8 repelling beads joined by 10 springs

Classical beads a to h move in three dimensions. Each of the springs ab, af, ah, bc, cd, ch, de, dg, ef, fg has the energy r²/2, and each of the 28 pairs of beads adds 1/r³, r being their distance. Springs can cross. Enclose the lowest energy E₀.

Bounds are rounded outwards (lower ones down, upper ones up), the best c down, and energies in other dimensions up. Unless stated otherwise, gaps come from the printed bounds.

For any w > 0, 1/r³ ≥ m(w) − wr²/2 with m = (5/2)(w/3)^(3/5), and equality at w = 3/r⁵. Giving each pair a weight w leaves Σ m(w) plus a quadratic form in the positions, with the matrix Ω = L − L(w), where L is the springs' graph Laplacian and L(w) that of the weights. So Ω ⪰ 0 proves E₀ ≥ Σ m(w).

Equal weights. The degrees are 3, 2, 3, 3, 2, 3, 2, 2, and det(λ − L) = λ(λ − 2)³(λ − 4)²(λ² − 6λ + 4). Its lowest nonzero root, 0.76393, must cover the eigenvalue 8w of L(w), so w = 0.09549 (rounded down) and E₀ ≥ 8.84.

Paths. There are 10, 12, 6 pairs at graph distances D = 1, 2, 3. Try w = c/D⁵. By Cauchy–Schwarz a pair's r² is at most D times the sum of r² along a shortest path, so it loads each spring there by c/D⁴, shared equally among such paths. The loads, divided by c, are
af cd: 1 + 4/16 + 3/81 = 1.287
ab ah bc ch de dg ef fg: 1 + 2/16 + (3/2)/81 = 1.1435
Loads up to 1 keep Ω ⪰ 0, so c ≈ 0.7770. The unrounded c gives m ≈ 1.1115, 0.1389, 0.0412 and E₀ ≥ 13.02. Testing Ω directly allows c = 0.8514, for 13.76.

Free weights. E is convex in the Gram matrix of the beads, so its minimum in 7 dimensions is easy to find, and its unrounded distances give the best w, here rounded down.
pairs | D | r | w | m | r in 3D
ab ah bc ch de dg ef fg | 1 | 1.331 | 0.718 | 1.06009 | 1.33
af cd | 1 | 1.382 | 0.595 | 0.94706 | 1.38
ac df | 2 | 1.761 | 0.177 | 0.45756 | 1.76
ae ag bd bf ce cg dh fh | 2 | 2.263 | 0.0505 | 0.21560 | 2.27
bh eg | 2 | 1.702 | 0.209 | 0.50554 | 1.69
ad cf | 3 | 2.238 | 0.0533 | 0.22269 | 2.24
be bg eh gh | 3 | 2.706 | 0.0206 | 0.12589 | 2.46–2.98
Ω has the diagonal 0.638, 0.213, 0.638, 0.638, 0.213, 0.638, 0.213, 0.213, and exact elimination finds only the positive pivots 0.638, 0.09, 0.117, 0.05, 0.004, 0.005, 0.001. So E₀ ≥ 14.974. Weights of 14 digits (<0.01 s) give 14.988, and with the best of 150 descents in 3D,
14.988 ≤ E₀ ≤ 15.004.

Relative to the upper bound, the gap is 41% with equal weights, 13% with paths, 8.3% with the best c and 0.11% with free weights. The relaxed optimum spans 4 dimensions (numerically), with Σx² = 7.78, 3.10, 1.45, 1.45 along its principal axes. The trial has Σx² = 7.96, 3.09, 2.84. Of the gap, from unrounded values, 1.2% is the quadratic form Ω, and the tangents lose 98.8%, led by the rows of be (95.8%) and bh (1.8%). The best energies found in 1D (27.868) and in 2D (17.017) obey the same bound.